Raising a lower bound with T1 and T2 operators, a few at a time: 5 electrons in 5 orbitals of the radical N=[SiH]

The radical H₂NSi (SMILES N=[SiH]). It lies in the xy plane. Bond lengths in Å: N–Si 1.62. We keep 5 electrons in 5 localized ROHF/6-31G* orbitals of the doublet, and freeze the other 18. Filled in the mean field: 1 = σ(N–Si), 2 = πz(N–Si). Half filled: 3 = p(N) + sp(Si). Empty: 4 = πz*(N–Si), 5 = σ*(N–Si).

Let a_p and b_p remove an up and a down electron from orbital p, and E_pq = a_p†a_q + b_p†b_q. Then H = Σ h_pq E_pq + ½ Σ (pq|rs) (E_pq E_rs − δ_qr E_ps) is defined by these rounded integrals, with h_pq = h_qp and (pq|rs) = (qp|rs) = (rs|pq). Any others are set to zero. That can drop small repulsion integrals, apart from their mean field, which we add to h. With that and the rounding, this H is only a model of the active space. Energies are in millihartree.
h11 = −2923, h22 = −2128, h33 = −1569, h44 = −1618, h55 = −1579, h13 = 112, h15 = −290, h24 = −322, h35 = 208
(11|11) = 713, (11|22) = 529, (11|33) = 328, (11|44) = 405, (11|55) = 508, (22|22) = 485, (22|33) = 296, (22|44) = 378, (22|55) = 408, (33|33) = 381, (33|44) = 324, (33|55) = 334, (44|44) = 372, (44|55) = 366, (55|55) = 433
(12|12) = 83, (13|13) = 21, (14|14) = 24, (15|15) = 93, (23|23) = 9, (24|24) = 106, (25|25) = 24, (34|34) = 28, (35|35) = 34, (45|45) = 27
(11|13) = −54, (11|15) = 133, (11|24) = 121, (11|35) = −65, (22|13) = −27, (22|15) = 80, (22|24) = 113, (22|35) = −52, (33|13) = −3, (33|15) = 7, (33|24) = −8, (33|35) = 9, (44|13) = −12, (44|15) = 29, (44|24) = 27, (44|35) = −18, (55|13) = −34, (55|15) = 65, (55|24) = 48, (55|35) = −32
(12|14) = 29, (12|23) = 2, (12|25) = 5, (12|34) = −9, (12|45) = 36, (13|15) = −20, (13|24) = −9, (13|35) = 10, (14|23) = −2, (14|25) = 18, (14|34) = 6, (14|45) = 5, (15|24) = 71, (15|35) = −29, (23|25) = −6, (23|34) = −8, (24|35) = −32, (25|34) = 5, (25|45) = −4, (34|45) = −9

E₀ is the lowest energy of this finite-basis H for 5 electrons with total spin 1/2. ⟨H⟩ is linear in the moments γ_pq = ⟨E_pq⟩ and Γ(pq|rs) = ⟨E_pq E_rs⟩ − δ_qr γ_ps, the spin-free one- and two-electron reduced density matrices (RDMs). As H is real, we can take the state to be real, with γ_pq = γ_qp and Γ(pq|rs) = Γ(rs|pq) = Γ(qp|sr). Minimizing ⟨H⟩ over all values of the moments that meet a chosen set of necessary conditions is a semidefinite program, and gives a lower bound (the variational 2-RDM method, or bootstrap).

Our operators are the excitations E_pq, the triplet excitations M_pq = √6 b_p†a_q, the singlet pairs S_pq = b_q a_p + b_p a_q, the triplet pairs T_pq = √6 a_q a_p, the hole pairs S† and T†, and c_p = √2 a_p and c†. The square roots only clear fractions. Averaging a state over all directions of its spin leaves γ and Γ unchanged, so we always do so, for trial states too. Then γ and Γ determine the averages of our operators' products, through ⟨a_p†a_q⟩ = γ_pq/2, ⟨a_p†b_r†b_s a_q⟩ = [2Γ(pq|rs) + Γ(ps|rq)]/6 and ⟨a_p†a_r†a_s a_q⟩ = [Γ(pq|rs) − Γ(ps|rq)]/6, and the same with a and b exchanged.

The N-representability conditions that we impose are:
- Sum rules, two for the number of electrons and one for the total spin: Σ γ_pp = 5, Σ_r Γ(pq|rr) = 4γ_pq and Σ Γ(pq|qp) = −4.
- The square O†O has ⟨O†O⟩ ≥ 0 for every real combination O of the operators in a chosen basis, so that their moment matrix ⟨A†B⟩ is positive semidefinite. It has a block for each type of operator, and the constant 1 counts as type E. Complete blocks give the P (S, T), Q (S†, T†) and G (E, M) conditions.

For a cubic operator O, the three-body terms cancel in the anticommutator {O†, O} = O†O + OO†, which we take as its square. So ⟨{O†, O}⟩ ≥ 0 is one more condition on the same moments (Erdahl). Cubic operators in the basis get blocks of their own, with entries ⟨{A†, B}⟩. The blocks Ec and Ma hold the products E_pq c_r (spin 1/2) and M_pq a_r (spin 3/2), and if complete they give the T2 condition. Sc and Ta hold S_pq c_r (spin 1/2) and T_pq a_r (spin 3/2), and give T1. Not all are independent, as S_pq c_r + S_qr c_p + S_rp c_q = 0. As in the T2′ condition, block Ec can also take linear operators L′ and L″, through ⟨(O + L′)†(O + L′) + (O + L″)(O + L″)†⟩ ≥ 0. We still write this as ⟨{O†, O}⟩, counting L′ and L″ among O's terms and marking them, as in c1′ and c1″.

This H is small enough to diagonalize, so we do that first. To make a trial state, we take the main kets of the exact lowest state, and optimize and round their amplitudes. This trial state, which we don't normalize, gives an upper bound. In its kets, pq creates the singlet pair a_p†b_q† + a_q†b_p†, pp creates a_p†b_p†, and a lone p creates a_p†.
ψ = 500|11 22 3⟩ − 91|11 44 3⟩ − 40|11 24 3⟩ − 27|11 34 2⟩ + 21|11 24 5⟩ − 21|22 55 3⟩ − 14|15 24 3⟩ − 11|11 55 3⟩ + 10|12 45 3⟩ − 8|11 22 5⟩ − 8|22 55 1⟩ + 7|11 44 5⟩ − 6|22 33 5⟩ − 5|15 44 3⟩ − 5|22 44 3⟩ + 5|44 55 3⟩ − 4|11 33 5⟩ + 4|11 45 2⟩ + 3|12 33 4⟩ + 3|22 35 1⟩ + 3|22 44 1⟩ + 3|44 55 1⟩ − 2|24 33 1⟩ − |15 34 2⟩ + |34 55 2⟩
Its energy is U ≈ −7343.571, and its correlation energy, counted from its first ket, is 39. The orbitals hold 1.99, 1.92, 1.00, 0.08 and 0.02 electrons, each rounded separately. By the gap we mean U minus the lower bound, and by a gain or loss a rise or fall of the lower bound. We also use E₀ to judge our progress and decide when to stop.

We start with every linear and quadratic operator in the basis. The bound is then −7348.04.

At each step we look for single operators or small groups that would rule out the current minimizer, and shortlist them, mainly by cheap estimates that use ψ. We try each candidate by solving again, and keep the one that raises the bound most per operator. Those that we show or work through are picked afterwards: the winner, and a sample that favours large gains and violations. Choices are made before rounding, and ties or very near ties are broken arbitrarily. Gains, losses and computed bounds follow from the rounded gaps, so a very small gain or loss shows as zero. Moments, matrix entries, weights and other diagnostics are each rounded from unrounded values, so they can disagree in the last digits, or show as zero when small. Numbers are computed in floating point unless they are called proved. Proved bounds are rounded outwards, and the windows between them come from the printed numbers, as do percentages. By the minimizer we mean the optimal moments, taken near their analytic centre if they aren't unique.

In tables, O combines the new operators, and perhaps some already in the basis, so that its square has a negative average at the minimizer.

Steps 1 to 4, showing only what we keep:
step | gap | add | O | ⟨{O†, O}⟩ | in ψ | gain
1 | 4.47 | T12a5 | T12a5 | −0.010 | 0.0049 | 0.19
2 | 4.28 | T12a3, T13a4 | T12a5 − 0.2 T13a4 + 0.04 T12a3 | −0.0067 | 0.00090 | 0.30
3 | 3.98 | S22c3, S23c4, S34c2, S44c3 | S23c4 − 0.9 S34c2 − 0.1 S22c3 + 0.1 S44c3 | −0.15 | 0.020 | 0.66
4 | 3.32 | S33c5, S35c1, S55c3 | S33c5 + 0.6 S35c1 + 0.04 S55c3 | −0.033 | 0.0088 | 0.39

Step 5. The gap is 2.931. We try 43 candidates, and show 4.
The off-diagonal moments that lower the minimizer's energy most, relative to ψ, are Γ(11|24) = −0.172 (−0.163 in ψ; coefficient 242 in ⟨H⟩, counting every term with this moment), Γ(15|15) = −0.104 (−0.083 in ψ; coefficient 93 in ⟨H⟩), γ35 = −0.028 (−0.023 in ψ; coefficient 416 in ⟨H⟩) and γ15 = 0.0083 (0.0054 in ψ; coefficient −580 in ⟨H⟩).
Gains from some candidates: S45c2 → 0.079; T13a5 → 0.001; T13a5 and T23a4 → 0.143; T14a5 → 0.071.
A larger group can help where its members can't. So when progress is slow, we may also add many of a block's operators at once, and repeatedly drop those that the certificate needs least. Of the groups along the way that are small enough for one step (never over 14) and keep over 15% of the gain that the pruning starts with, we take the one that gains most per operator. Blocks that are hardly violated or lack fewer than four operators are left out. A dash means that the operators added gain too little to be worth pruning, or that pruning left no such group. In block Ec the pruning starts from only 64 of the missing operators.
block | lowest eigenvalue if complete | missing operators | gain from all | group left by pruning | its gain | per operator
Ec | −0.022 | 135 | 2.648 | E11c1, E11c5, E22c1, E24c5, E25c4, E31c5, E33c5, E34c4, E35c1, E41c4, E42c5, E43c4, E44c1, c1′ | 0.249 | 0.018
Ma | −0.014 | 50 | 1.005 | M21a3, M21a5, M34a5, M41a5, M52a5 | 0.276 | 0.055
Sc | −0.027 | 43 | 1.603 | S22c1, S22c5, S24c5, S44c1 | 0.259 | 0.065
Ta | −0.0055 | 7 | 0.413 | T13a5, T14a5, T23a4 | 0.313 | 0.104
We keep T13a5, T14a5 and T23a4.

The dual solution is a certificate: it writes ⟨H⟩ as the bound plus nonnegative terms, such as weighted squares. A term's slack is its value in ψ, so the slacks add up to the gap and show where the bound, or ψ, falls short. In a tight certificate, an operator's square can therefore have a large weight only if the operator nearly annihilates ψ. A certificate's split into squares isn't unique, so squares that we quote in different places can come from different splits.

Step 6. The gap is 2.618. We try 27 candidates, and show 4.
Terms with most slack, taking at most one from each block: the square of E15 + 0.89 E24 + 0.65 E11 − 2.29 + … with weight 146 has 0.7; the square of M15 + 0.19 M24 + 0.14 M55 − 0.11 M35 + … with weight 77 has 0.19.
Gains from some candidates: S22c5 and S25c4 → 0.163; S45c2 → 0.084; T12a4 → 0.017; T23a5 → 0.071.
We again add many operators at once and prune them. In block Ec the pruning starts from only 64 of the missing operators.
block | lowest eigenvalue if complete | missing operators | gain from all | group left by pruning | its gain | per operator
Ec | −0.021 | 135 | 2.335 | E11c1, E11c5, E22c1, E24c5, E31c5, E33c5, E34c2, E34c4, E35c1, E42c1, E42c5, E52c4, E54c4, c1′ | 0.178 | 0.013
Ma | −0.014 | 50 | 0.804 | M11a2, M12a3, M14a5, M31a4, M32a5, M33a4, M42a4, M51a4, M52a3, M54a5 | 0.215 | 0.022
Sc | −0.025 | 43 | 1.296 | S22c1, S22c5, S24c5, S44c1, S55c1 | 0.375 | 0.075
Ta | −0.0026 | 4 | 0.100 | – | – | –
We keep S45c2, which takes three electrons from πz(N–Si), πz*(N–Si) and σ*(N–Si).

If a square averages to −v at the minimizer, forcing it up to zero should raise the bound by about kv²/2, where k is its stiffness. A new operator often gains more than that, since it allows other squares too. One extra solve gives the stiffness of every square: 1/k = gᵀ(∇²Φ)⁻¹g, where g is the gradient of that average with respect to the independent moments, and Φ = −μ Σ log det is the interior-point solver's barrier, summed over the blocks and scalar inequalities, at the central path's point with μ = gap/200.

Step 7. The gap is 2.534. We try 43 candidates, and show 11.
(a) The minimizer has Γ(11|44) = 0.170 (0.158 in ψ) and Γ(11|24) = −0.170 (−0.163 in ψ; coefficient 242 in ⟨H⟩). For A = M41a5, B = M21a5 and C = M21a3,
⟨{A†, A}⟩ = 3γ44 − 2Γ(11|44) + Γ(11|55) − Γ(14|41) − Γ(15|51) − 2Γ(44|55) − Γ(45|54) = 0.008
⟨{A†, B}⟩ = 3γ24 − 2Γ(11|24) − Γ(12|41) − 2Γ(24|55) − Γ(25|54) = 0.0017, ⟨{B†, B}⟩ = 3γ22 − 2Γ(11|22) + Γ(11|55) − Γ(12|21) − Γ(15|51) − 2Γ(22|55) − Γ(25|52) = 0.005
⟨{A†, C}⟩ = −Γ(23|54) − 2Γ(24|53) = 0.031, ⟨{B†, C}⟩ = Γ(11|35) − Γ(13|51) − 2Γ(22|35) − Γ(23|52) = −0.018, ⟨{C†, C}⟩ = 3γ22 − 2Γ(11|22) + Γ(11|33) − Γ(12|21) − Γ(13|31) − 2Γ(22|33) − Γ(23|32) = 0.109
So O = A − 0.8B − 0.4C has ⟨{O†, O}⟩ = −0.010, against 0.010 in ψ.
Adding M21a3, M21a5 and M41a5 would give the enlarged matrix the lowest eigenvalue −0.0058, whose eigenvector's square has stiffness 3500, which suggests a gain of 0.059. They gain 0.049, though none of them helps alone.
(b) The minimizer has Γ(13|33) = 0.0012 (−0.0011 in ψ; coefficient −6 in ⟨H⟩) and γ55 = 0.0174 (0.0150 in ψ). For A = S35c1, B = S13c5, C = S33c5 and D = S55c3,
⟨{A†, A}⟩ = 4 − 2γ11 − 2γ33 − 2γ55 + Γ(11|33) + Γ(11|55) + 2Γ(33|55) + 2Γ(35|53) = 0.0104
⟨{A†, B}⟩ = −2 + γ11 + γ33 + γ55 − Γ(11|33) − Γ(13|31) + Γ(15|51) − Γ(33|55) − Γ(35|53) = 0.00303, ⟨{B†, B}⟩ = 4 − 2γ11 − 2γ33 − 2γ55 + 2Γ(11|33) + Γ(11|55) + 2Γ(13|31) + Γ(33|55) = 0.0045
⟨{A†, C}⟩ = 2γ13 − 2Γ(13|33) + 2Γ(15|53) = −0.00796, ⟨{B†, C}⟩ = −4γ13 + 4Γ(13|33) + 2Γ(13|55) = −0.0042, ⟨{C†, C}⟩ = 8 − 8γ33 − 4γ55 + 4Γ(33|33) + 4Γ(33|55) = 0.0122
⟨{A†, D}⟩ = 2γ15 + 2Γ(13|35) − 2Γ(15|55) = −0.064, ⟨{B†, D}⟩ = 2γ15 − 2Γ(13|35) − 2Γ(15|33) − 2Γ(15|55) = 0.082, ⟨{C†, D}⟩ = 4γ35 − 4Γ(33|35) − 4Γ(35|55) = −0.093, ⟨{D†, D}⟩ = 8 − 4γ33 − 8γ55 + 4Γ(33|55) + 4Γ(55|55) = 3.96
So O = A − 0.8B + 0.7C + 0.05D has ⟨{O†, O}⟩ = −0.0016, against 0.013 in ψ.
Adding S13c5 would give eigenvalue −0.0030 and stiffness 7500, so we expect 0.034. It gains 0.068.
Gains from other candidates: S11c5 → 0.007; S14c2 → 0.046; S15c3 → 0.068; S22c4 → 0.010; S25c3, S33c4 and S35c2 → 0.019; S25c4 → 0.019; S33c1 → 0.002; T12a4 → 0.017; T23a5 → 0.065.
We keep S13c5, which takes three electrons from σ(N–Si), p(N) + sp(Si) and σ*(N–Si). Since S13c5 takes an electron from the nearly empty σ*(N–Si), and its adjoint puts an electron into the nearly full σ(N–Si), both nearly annihilate ψ, and its square averages to only 0.0077 there. The new certificate has S13c5 in the square of S34c2 − 0.75 S13c5 − 0.72 S23c4 + 0.58 S35c1 + …, with weight 14, and its cross terms with S13c5 supply 13 of the coefficient 21 of Γ(13|31) in ⟨H⟩.

Step 8. The gap is 2.466. We try 41 candidates, and show 8.
(a) The minimizer has Γ(22|22) = 1.884 (1.898 in ψ) and γ44 = 0.091 (0.083 in ψ). For A = S22c4,
⟨{A†, A}⟩ = 8 − 8γ22 − 4γ44 + 4Γ(22|22) + 4Γ(22|44) = −0.0051
So O = A has ⟨{O†, O}⟩ = −0.0051, against 0.0052 in ψ.
Adding S22c4 would give eigenvalue −0.0051 and stiffness 680, so we expect 0.009. It gains 0.009.
(b) The minimizer has Γ(11|44) = 0.171 (0.158 in ψ) and Γ(11|24) = −0.170 (−0.163 in ψ; coefficient 242 in ⟨H⟩). For A = M41a5, B = M21a5 and C = M21a3,
⟨{A†, A}⟩ = 3γ44 − 2Γ(11|44) + Γ(11|55) − Γ(14|41) − Γ(15|51) − 2Γ(44|55) − Γ(45|54) = 0.008
⟨{A†, B}⟩ = 3γ24 − 2Γ(11|24) − Γ(12|41) − 2Γ(24|55) − Γ(25|54) = 0.0014, ⟨{B†, B}⟩ = 3γ22 − 2Γ(11|22) + Γ(11|55) − Γ(12|21) − Γ(15|51) − 2Γ(22|55) − Γ(25|52) = 0.006
⟨{A†, C}⟩ = −Γ(23|54) − 2Γ(24|53) = 0.030, ⟨{B†, C}⟩ = Γ(11|35) − Γ(13|51) − 2Γ(22|35) − Γ(23|52) = −0.020, ⟨{C†, C}⟩ = 3γ22 − 2Γ(11|22) + Γ(11|33) − Γ(12|21) − Γ(13|31) − 2Γ(22|33) − Γ(23|32) = 0.109
So O = A − 0.8B − 0.4C has ⟨{O†, O}⟩ = −0.010, against 0.010 in ψ.
Adding M21a3, M21a5 and M41a5 would give eigenvalue −0.0053 and stiffness 3400, so we expect 0.048. They gain 0.038, though none of them helps alone.
(c) The minimizer has γ44 = 0.091 (0.083 in ψ) and Γ(11|22) = 3.801 (3.818 in ψ). For A = T12a5, B = T14a5, C = T23a5 and D = T12a3,
⟨{A†, A}⟩ = 6 − 3γ11 − 3γ22 − 3γ55 + Γ(11|22) + Γ(11|55) − Γ(12|21) − Γ(15|51) + Γ(22|55) − Γ(25|52) = 0.0038
⟨{A†, B}⟩ = −3γ24 + Γ(11|24) − Γ(12|41) + Γ(24|55) − Γ(25|54) = −0.0006, ⟨{B†, B}⟩ = 6 − 3γ11 − 3γ44 − 3γ55 + Γ(11|44) + Γ(11|55) − Γ(14|41) − Γ(15|51) + Γ(44|55) − Γ(45|54) = 0.0083
⟨{A†, C}⟩ = 3γ13 + Γ(12|23) − Γ(13|22) − Γ(13|55) + Γ(15|53) = −0.0178, ⟨{B†, C}⟩ = Γ(12|43) − Γ(13|42) = 0.0074, ⟨{C†, C}⟩ = 6 − 3γ22 − 3γ33 − 3γ55 + Γ(22|33) + Γ(22|55) − Γ(23|32) − Γ(25|52) + Γ(33|55) − Γ(35|53) = 0.123
⟨{A†, D}⟩ = −3γ35 + Γ(11|35) − Γ(13|51) + Γ(22|35) − Γ(23|52) = −0.048, ⟨{B†, D}⟩ = Γ(24|35) − Γ(25|34) = 0.142, ⟨{C†, D}⟩ = −3γ15 − Γ(12|25) − Γ(13|35) + Γ(15|22) + Γ(15|33) = 0.04, ⟨{D†, D}⟩ = 6 − 3γ11 − 3γ22 − 3γ33 + Γ(11|22) + Γ(11|33) − Γ(12|21) − Γ(13|31) + Γ(22|33) − Γ(23|32) = 2.83
So O = A − 0.9B + 0.2C + 0.06D has ⟨{O†, O}⟩ = −0.0032, against 0.0028 in ψ.
Adding T23a5 would give eigenvalue −0.0023 and stiffness 16000, so we expect 0.042. It gains 0.053.
Gains from other candidates: S14c2 → 0.050; S22c4, S33c4 and S55c4 → 0.042; S25c1 and S34c1 → 0.056; S33c4 and S35c2 → 0.007; T24a5 → 0.003.
We keep T23a5, which takes three electrons from πz(N–Si), p(N) + sp(Si) and σ*(N–Si). The new certificate has T23a5 in the square of T14a5 − 0.31 T12a5 − 0.14 T23a5 − 0.11 T13a4 + …, with weight 30, and its cross terms with T23a5 supply −8.2 of the coefficient −18 of Γ(12|43) in ⟨H⟩.

Step 9. The gap is 2.413. We try 34 candidates, and show 13.
Slack in each block or other part of the certificate, leaving out any that rounds to zero: E 1.26, M 0.34, S 0.17, S† 0.16, T† 0.10, Sc 0.23, Ta 0.15.
(a) The minimizer has γ44 = 0.091 (0.083 in ψ) and γ55 = 0.0176 (0.0150 in ψ). For A = T13a5, B = T23a4 and C = T12a4,
⟨{A†, A}⟩ = 6 − 3γ11 − 3γ33 − 3γ55 + Γ(11|33) + Γ(11|55) − Γ(13|31) − Γ(15|51) + Γ(33|55) − Γ(35|53) = 0.00209
⟨{A†, B}⟩ = Γ(12|54) − Γ(14|52) = −0.00275, ⟨{B†, B}⟩ = 6 − 3γ22 − 3γ33 − 3γ44 + Γ(22|33) + Γ(22|44) − Γ(23|32) − Γ(24|42) + Γ(33|44) − Γ(34|43) = 0.0036
⟨{A†, C}⟩ = Γ(23|45) − Γ(25|43) = −0.0021, ⟨{B†, C}⟩ = 3γ13 + Γ(12|23) − Γ(13|22) − Γ(13|44) + Γ(14|43) = −0.0012, ⟨{C†, C}⟩ = 6 − 3γ11 − 3γ22 − 3γ44 + Γ(11|22) + Γ(11|44) − Γ(12|21) − Γ(14|41) + Γ(22|44) − Γ(24|42) = 0.012
So O = A + 0.7B + 0.2C has ⟨{O†, O}⟩ = −0.00069, against 0.00076 in ψ.
Adding T12a4 would give eigenvalue −0.00046 and stiffness 31000, so we expect 0.003. It gains 0.011.
(b) The minimizer has Γ(34|54) = 0.003 (−0.001 in ψ; coefficient −18 in ⟨H⟩) and γ44 = 0.091 (0.083 in ψ). For A = S35c1, B = S33c5, C = S44c1 and D = S22c1,
⟨{A†, A}⟩ = 4 − 2γ11 − 2γ33 − 2γ55 + Γ(11|33) + Γ(11|55) + 2Γ(33|55) + 2Γ(35|53) = 0.0116
⟨{A†, B}⟩ = 2γ13 − 2Γ(13|33) + 2Γ(15|53) = −0.0077, ⟨{B†, B}⟩ = 8 − 8γ33 − 4γ55 + 4Γ(33|33) + 4Γ(33|55) = 0.0108
⟨{A†, C}⟩ = 4Γ(34|54) = 0.0119, ⟨{B†, C}⟩ = 0, ⟨{C†, C}⟩ = 8 − 4γ11 − 8γ44 + 4Γ(11|44) + 4Γ(44|44) = 0.2963
⟨{A†, D}⟩ = 4Γ(23|25) = 0.0201, ⟨{B†, D}⟩ = 0, ⟨{C†, D}⟩ = 4Γ(24|24) = −1.419, ⟨{D†, D}⟩ = 8 − 4γ11 − 8γ22 + 4Γ(11|22) + 4Γ(22|22) = 7.53
So O = A + 0.6B − 0.5C − 0.1D has ⟨{O†, O}⟩ = −0.0022, against 0.0094 in ψ.
Adding S22c1 and S44c1 would give eigenvalue −0.0071 and stiffness 2600, so we expect 0.066. They gain 0.097, and separately they gain 0.011 and 0.038.
Gains from other candidates: M21a3, M21a5 and M41a5 → 0.042; S11c3 → 0.042; S11c5 → 0.044; S12c4, S22c5 and S25c4 → 0.124; S14c2 → 0.034; S22c4 → 0.031; S22c5 and S24c5 → 0.060; S24c5 → 0.014; S25c4 → 0.014; S55c1 → 0.040; T12a4 and T24a5 → 0.012.
We keep S22c1 and S44c1.

Step 10. The gap is 2.316. We try 23 candidates, and show 9.
add | lowest eigenvector of the enlarged matrix | eigenvalue −v | eigenvector's square in ψ | k | kv²/2 | gain
M21a3, M41a5 | M41a5 − 0.3 M21a3 | −0.0011 | 0.0061 | 5300 | 0.003 | 0.004
S22c5, S24c5 | 0.7 S24c5 + 0.4 S23c4 − 0.4 S44c1 − 0.4 S34c2 + … | −0.011 | 0.0045 | 1500 | 0.091 | 0.167
S22c5, S24c5, S44c5 | 0.6 S24c5 + 0.4 S22c5 + 0.4 S23c4 − 0.4 S34c2 + … | −0.013 | 0.0050 | 1600 | 0.14 | 0.199
S22c5, S25c4 | 0.6 S25c4 + 0.5 S34c2 − 0.4 S23c4 + 0.3 S44c1 + … | −0.010 | 0.0042 | 1300 | 0.065 | 0.167
S24c1 | 0.5 S23c4 − 0.4 S44c1 − 0.4 S45c2 + 0.4 S24c1 + … | −0.00077 | 0.0038 | 2100 | 0.001 | 0.000
S24c5, S44c5 | 0.7 S24c5 + 0.4 S23c4 − 0.4 S44c1 − 0.3 S34c2 + … | −0.0078 | 0.0040 | 1500 | 0.046 | 0.075
S25c1, S34c1 | 0.9 S25c1 + 0.3 S34c1 | −0.0062 | 0.0023 | 8300 | 0.16 | 0.072
S55c1 | 0.9 S55c1 + 0.3 S33c5 + 0.2 S35c1 − 0.2 S13c5 + … | −0.0049 | 0.0028 | 3000 | 0.036 | 0.063
T12a4 | 0.8 T13a5 + 0.6 T23a4 + 0.2 T12a4 | −0.00079 | 0.00060 | 21000 | 0.007 | 0.018
We keep S22c5 and S24c5. The new certificate has S22c5 in the square of S24c5 − 0.53 S44c1 + 0.38 S23c4 + 0.29 S22c5 + 0.27 S45c2 + …, with weight 20, and its cross terms with S22c5 supply 40 of the coefficient 226 of Γ(22|24) in ⟨H⟩.

Step 11. The gap is 2.149. We try 22 candidates, and show 9.
(a) The minimizer has Γ(22|22) = 1.883 (1.898 in ψ) and γ44 = 0.089 (0.083 in ψ). For A = S22c4,
⟨{A†, A}⟩ = 8 − 8γ22 − 4γ44 + 4Γ(22|22) + 4Γ(22|44) = −0.008
So O = A has ⟨{O†, O}⟩ = −0.0080, against 0.0052 in ψ.
Adding S22c4 would give eigenvalue −0.0075 and stiffness 1100, so we expect 0.031. It gains 0.043.
(b) The minimizer has γ55 = 0.0178 (0.0150 in ψ). For A = S55c1, B = S33c5 and C = S22c1,
⟨{A†, A}⟩ = 8 − 4γ11 − 8γ55 + 4Γ(11|55) + 4Γ(55|55) = 0.0001
⟨{A†, B}⟩ = −4Γ(13|53) = −0.005, ⟨{B†, B}⟩ = 8 − 8γ33 − 4γ55 + 4Γ(33|33) + 4Γ(33|55) = 0.012
⟨{A†, C}⟩ = 4Γ(25|25) = −0.16, ⟨{B†, C}⟩ = 0, ⟨{C†, C}⟩ = 8 − 4γ11 − 8γ22 + 4Γ(11|22) + 4Γ(22|22) = 7.53
So O = A + 0.3B + 0.02C has ⟨{O†, O}⟩ = −0.0052, against 0.0029 in ψ.
Adding S55c1 would give eigenvalue −0.0071 and stiffness 2900, so we expect 0.073. It gains 0.101.
(c) The minimizer has γ44 = 0.089 (0.083 in ψ) and γ35 = −0.028 (−0.023 in ψ; coefficient 416 in ⟨H⟩). For A = T13a5, B = T23a4 and C = T24a5,
⟨{A†, A}⟩ = 6 − 3γ11 − 3γ33 − 3γ55 + Γ(11|33) + Γ(11|55) − Γ(13|31) − Γ(15|51) + Γ(33|55) − Γ(35|53) = 0.0033
⟨{A†, B}⟩ = Γ(12|54) − Γ(14|52) = −0.0036, ⟨{B†, B}⟩ = 6 − 3γ22 − 3γ33 − 3γ44 + Γ(22|33) + Γ(22|44) − Γ(23|32) − Γ(24|42) + Γ(33|44) − Γ(34|43) = 0.0039
⟨{A†, C}⟩ = Γ(12|34) − Γ(14|32) = −0.0026, ⟨{B†, C}⟩ = 3γ35 − Γ(22|35) + Γ(23|52) + Γ(34|45) − Γ(35|44) = −0.0047, ⟨{C†, C}⟩ = 6 − 3γ22 − 3γ44 − 3γ55 + Γ(22|44) + Γ(22|55) − Γ(24|42) − Γ(25|52) + Γ(44|55) − Γ(45|54) = 0.017
So O = A + B + 0.4C has ⟨{O†, O}⟩ = −0.0031, against 0.0016 in ψ.
Adding T24a5 would give eigenvalue −0.0014 and stiffness 8400, so we expect 0.008. It gains 0.023.
Gains from other candidates: S12c4, S33c1 and S44c5 → 0.113; S14c2 → 0.014; S22c4, S33c4 and S35c2 → 0.084; S24c1 → 0.015; S44c5 → 0.032; T12a4 → 0.012.
We keep S55c1, which takes three electrons from σ(N–Si) and σ*(N–Si). Since S55c1 takes an electron from the nearly empty σ*(N–Si), and its adjoint puts an electron into the nearly full σ(N–Si), both nearly annihilate ψ, and its square averages to only 0.0062 there. The new certificate has S55c1 in the square of S55c1 + 0.33 S33c5 + 0.32 S44c1 − 0.25 S24c5 + …, with weight 15.

Step 12. The gap is 2.048. We try 24 candidates, and show 10.
Off the diagonal, the energy is lowered most by γ15 = 0.0085 (0.0054 in ψ; coefficient −580 in ⟨H⟩), γ35 = −0.027 (−0.023 in ψ; coefficient 416 in ⟨H⟩), Γ(11|24) = −0.168 (−0.163 in ψ; coefficient 242 in ⟨H⟩) and Γ(15|15) = −0.095 (−0.083 in ψ; coefficient 93 in ⟨H⟩).
add | eigenvector | −v | in ψ | k | kv²/2 | gain
S11c5 | 0.6 S13c5 + 0.5 S33c5 − 0.4 S34c2 − 0.3 S11c5 + … | −0.0018 | 0.0014 | 18000 | 0.029 | 0.053
S11c5, S12c4, S44c5 | 0.6 S22c5 − 0.5 S34c2 + 0.3 S13c5 + 0.3 S12c4 + … | −0.010 | 0.0041 | 1800 | 0.090 | 0.158
S11c5, S24c1, S44c5 | 0.7 S22c5 − 0.4 S34c2 − 0.3 S24c1 + 0.3 S13c5 + … | −0.010 | 0.0035 | 2300 | 0.12 | 0.269
S12c4 | 0.7 S34c2 − 0.4 S12c4 − 0.3 S24c5 − 0.2 S23c4 + … | −0.0034 | 0.0038 | 3100 | 0.018 | 0.034
S12c4, S44c5 | 0.6 S22c5 − 0.5 S34c2 + 0.4 S12c4 + 0.3 S23c4 + … | −0.0086 | 0.0044 | 1700 | 0.063 | 0.074
S22c4 | S22c4 | −0.0052 | 0.0052 | 1300 | 0.018 | 0.024
S24c1 | 0.6 S24c5 − 0.4 S24c1 + 0.3 S45c2 − 0.3 S13c5 + … | −0.0015 | 0.0030 | 8900 | 0.010 | 0.027
S33c1 | 0.5 S33c1 − 0.5 S23c4 + 0.3 S34c2 + 0.3 S35c1 + … | −0.0049 | 0.0021 | 2000 | 0.024 | 0.052
S44c5 | 0.6 S22c5 − 0.5 S34c2 + 0.4 S23c4 + 0.1 S44c5 + … | −0.0056 | 0.0071 | 1700 | 0.027 | 0.039
T12a4 | 0.8 T13a5 + 0.6 T23a4 + 0.2 T12a4 | −0.00064 | 0.00057 | 25000 | 0.005 | 0.015
We keep S11c5, S24c1 and S44c5. To see why S22c5 and S44c5 go together, note that (S22c5)†|11 44 3⟩ = (S44c5)†|11 22 3⟩. These kets have amplitudes −91 and 500 in ψ, so they cancel in the adjoint of S22c5 + 0.18 S44c5. Its square averages to 0.017 in ψ, against 0.27 for S22c5 alone. The new certificate has S44c5 in the square of S22c5 − 0.86 S24c1 + 0.43 S24c5 + 0.13 S44c5 + …, with weight 20, and its cross terms with S44c5 supply 22 of the coefficient 106 of Γ(24|24) in ⟨H⟩.

Step 13. The gap is 1.779. We try 23 candidates, and show 7.
Terms with most slack: the square of E15 + 0.64 E24 + 0.55 E11 − 1.8 + … with weight 210 has 0.59; the square of S24c5 + 0.93 S22c5 − 0.69 S24c1 − 0.49 S44c1 + … with weight 17 has 0.18.
add | eigenvector | −v | in ψ | k | kv²/2 | gain
M11a2, M12a5, M51a4 | M11a2 + 0.2 M51a4 − 0.07 M12a5 | −0.0014 | 0.0026 | 9400 | 0.009 | 0.014
M11a2, M14a5, M51a4 | M11a2 + 0.1 M51a4 − 0.018 M14a5 | −0.0020 | 0.0017 | 9200 | 0.018 | 0.024
S11c3 | 0.9 S55c1 + 0.2 S13c5 + 0.2 S33c5 + 0.03 S11c3 + … | −0.0030 | 0.0011 | 13000 | 0.059 | 0.077
S11c4, S22c4, S55c4 | S22c4 − 0.04 S11c4 + 0.018 S55c4 | −0.0027 | 0.00088 | 3400 | 0.012 | 0.018
S13c4, S22c4, S55c4 | S22c4 − 0.09 S13c4 + 0.021 S55c4 | −0.0029 | 0.0015 | 3400 | 0.014 | 0.021
S33c1 | 0.5 S33c1 − 0.4 S23c4 − 0.4 S13c5 + 0.4 S35c1 + … | −0.0034 | 0.0017 | 2200 | 0.013 | 0.029
T12a4 | 0.8 T13a5 + 0.6 T23a4 + 0.2 T12a4 | −0.00037 | 0.00058 | 35000 | 0.002 | 0.007
We keep S11c3, which takes three electrons from σ(N–Si) and p(N) + sp(Si).

Step 14. The gap is 1.702. We try 21 candidates, and show 8.
Slack by part: E 0.78, M 0.09, S 0.04, S† 0.12, T† 0.07, Sc 0.44, Ta 0.16.
add | eigenvector | −v | in ψ | k | kv²/2 | gain
M11a2, M51a4 | M11a2 + 0.2 M51a4 | −0.00024 | 0.0039 | 8800 | <0.001 | 0.001
M11a5, M21a4, M31a3 | M11a5 − 0.1 M21a4 − 0.03 M31a3 | −0.0013 | 0.0035 | 13000 | 0.011 | 0.015
S14c2, S33c1 | 0.5 S34c2 + 0.4 S14c2 + 0.4 S33c1 − 0.4 S23c4 + … | −0.0052 | 0.0032 | 2100 | 0.028 | 0.061
S14c2 | 0.6 S34c2 + 0.6 S14c2 − 0.3 S23c4 + 0.2 S22c5 + … | −0.0032 | 0.0043 | 2600 | 0.013 | 0.031
S25c1, S33c4, S34c1 | S25c1 + 0.3 S34c1 − 0.1 S33c4 | −0.0030 | 0.0015 | 8900 | 0.040 | 0.047
S33c1 | 0.5 S33c1 − 0.4 S23c4 + 0.4 S35c1 + 0.4 S34c2 + … | −0.0035 | 0.0015 | 2000 | 0.012 | 0.027
T12a4 | 0.8 T13a5 + 0.5 T23a4 + 0.2 T12a4 | −0.00027 | 0.00064 | 47000 | 0.002 | 0.005
T24a5 | 0.8 T13a5 + 0.6 T23a4 + 0.2 T24a5 | −0.00049 | 0.00076 | 29000 | 0.003 | 0.010
We keep S14c2 and S33c1. The new certificate has S14c2 in the square of S35c1 + 0.79 S22c5 + 0.77 S34c2 − 0.47 S24c1 + 0.43 S14c2 + …, with weight 12, and its cross terms with S14c2 supply 5.0 of the coefficient 24 of Γ(14|41) in ⟨H⟩.

At steps 1, 4, 8, 13 and 14 we also tried adding many operators at once and pruning them, but got no better small group. With 27 operators added, the bound is −7345.212 and the gap is 1.641. We stop here, after trying one more step and undoing it, because its best candidate, S11c4, S13c4, S14c5, S15c2, S15c4, S22c4, S25c1, S33c4, S34c1 and S55c4, found by adding many operators at once and pruning them, would gain 0.219, which is only 0.022 per operator.

To judge what completing one block would gain, we can add up kv²/2 over the negative eigenvectors that it would have at the last minimizer:
block | lowest eigenvalue | Σ kv²/2 | gain
Ec | −0.0091 | 2.1 | 1.360
Ma | −0.0041 | 0.24 | 0.213
Sc | −0.0084 | 0.31 | 0.335
Ta | −0.000059 | 0.001 | 0.003
Completing every cubic block would leave a gap of 0.280.

To see which of the first 13 choices still matter, we take each out of the final basis in turn:
operators | gain when added | loss if removed now
T12a5 | 0.19 | 0.541
T12a3, T13a4 | 0.30 | 0.564
S22c3, S23c4, S34c2, S44c3 | 0.66 | 1.223
S33c5, S35c1, S55c3 | 0.39 | 0.501
T13a5, T14a5, T23a4 | 0.313 | 0.239
S45c2 | 0.084 | 0.113
S13c5 | 0.068 | 0.174
T23a5 | 0.053 | 0.095
S22c1, S44c1 | 0.097 | 0.294
S22c5, S24c5 | 0.167 | 0.457
S55c1 | 0.101 | 0.152
S11c5, S24c1, S44c5 | 0.269 | 0.276
S11c3 | 0.077 | 0.076

Call an orbital full if it holds over 1.5 electrons in ψ, empty if under 0.5, and otherwise half-full. This is what the bound loses when a whole class of operators is taken out of the basis, leaving aside the constant and any linear operators:
block | takes electrons from | puts them into | operators | loss
Sc | full, full, half-full | – | 2 | 0.407
Sc | empty, full, full | – | 4 | 0.411
Sc | empty, full, half-full | – | 4 | 1.57
Sc | full, full, full | – | 1 | 0.166
Sc | empty, empty, full | – | 4 | 0.498
Sc | full, half-full, half-full | – | 1 | 0.030
Sc | empty, half-full, half-full | – | 1 | 0.290
Sc | empty, empty, half-full | – | 2 | 0.396
Sc | empty, empty, empty | – | 1 | 0.160
Ta | full, full, half-full | – | 1 | 0.209
Ta | empty, full, full | – | 1 | 0.541
Ta | empty, full, half-full | – | 4 | 0.500
Ta | empty, empty, full | – | 1 | 0.237

A cheaper search takes the candidate with the highest score per operator at each step, without trying the others. Let −v be the lowest eigenvalue that the candidate's block would have at the minimizer, and s the average in ψ of that eigenvector's square. To offset the factors √6, we divide the violations in blocks Ma and Ta by 1.5 before comparing them. From the same start, each score picks up to 13 operators, and stops sooner if it finds no candidate that fits. These are its picks, and the gap after each:
By the violation v: S33c4 → 4.28; S22c4 → 4.23; S22c3, S23c4, S34c2 and S44c3 → 3.62; S35c2 → 3.41; S33c2 → 3.17; S45c2 → 3.13; S55c4 → 3.08; S14c2 → 3.07; S13c5 → 2.966; S11c5 → 2.823.
By the relative violation v/(v + s): S22c4 → 4.38; S55c4 → 4.31; T12a5 → 4.19; S34c2 → 4.13; S33c4 → 4.11; S35c2 → 4.04; S33c2 → 3.97; S44c2 → 3.94; S35c4 → 3.91; T13a5 → 3.86; T23a4 → 3.76; T12a4 → 3.71; S15c4 → 3.70.
By their product v²/(v + s): S33c4 → 4.28; S22c4 → 4.23; S22c3, S23c4, S34c2 and S44c3 → 3.62; S33c2 and S35c2 → 3.17; S55c4 → 3.14; S14c2 and S45c2 → 3.07; S13c5 and S35c1 → 2.885.
By the estimate kv²/2, capped at gap × v/(v + s): T12a5 → 4.28; T12a3 and T13a4 → 3.98; M33a4 and M42a4 → 3.70; T14a5 → 3.56; M51a4 → 3.48; E34c2 → 3.38; S25c1 and S34c1 → 3.28; M14a5 and M52a5 → 3.16; T23a5 → 3.06.
The search above, which also added many operators at once and pruned them, left 2.618 after 13 operators.

The sum-of-squares certificate for the conditions that we chose, rounded to rational numbers and verified in exact arithmetic, proves E₀ ≥ −7345.212. These are some of its main squares:
weight | operator | slack
378 | E15 + 0.32 E24 + 0.27 E11 − 0.9 + … | 0.34
37 | S55c1 − 0.32 S13c5 + 0.28 S45c2 + 0.25 S11c5 + … | 0.06
28 | S13c5 − 0.61 S34c2 + 0.53 S23c4 − 0.39 S11c5 + … | 0.10
25 | S24c5 − 0.59 S44c1 + 0.58 S22c5 − 0.36 S24c1 + … | 0.16
24 | S35c1 + 0.69 S33c5 + 0.5 S34c2 − 0.3 S45c2 + … | 0.06
10 | S22c5 − 0.87 S24c1 + 0.59 S44c1 + 0.49 S45c2 + … | 0.05

With the trial state, we have proved −7345.212 ≤ E₀ ≤ −7343.570, a window of 1.642, or 4.2% of ψ's correlation energy. Our earlier diagonalization gave E₀ ≈ −7343.655, so the lower bound is off by 1.557 and the upper by 0.085.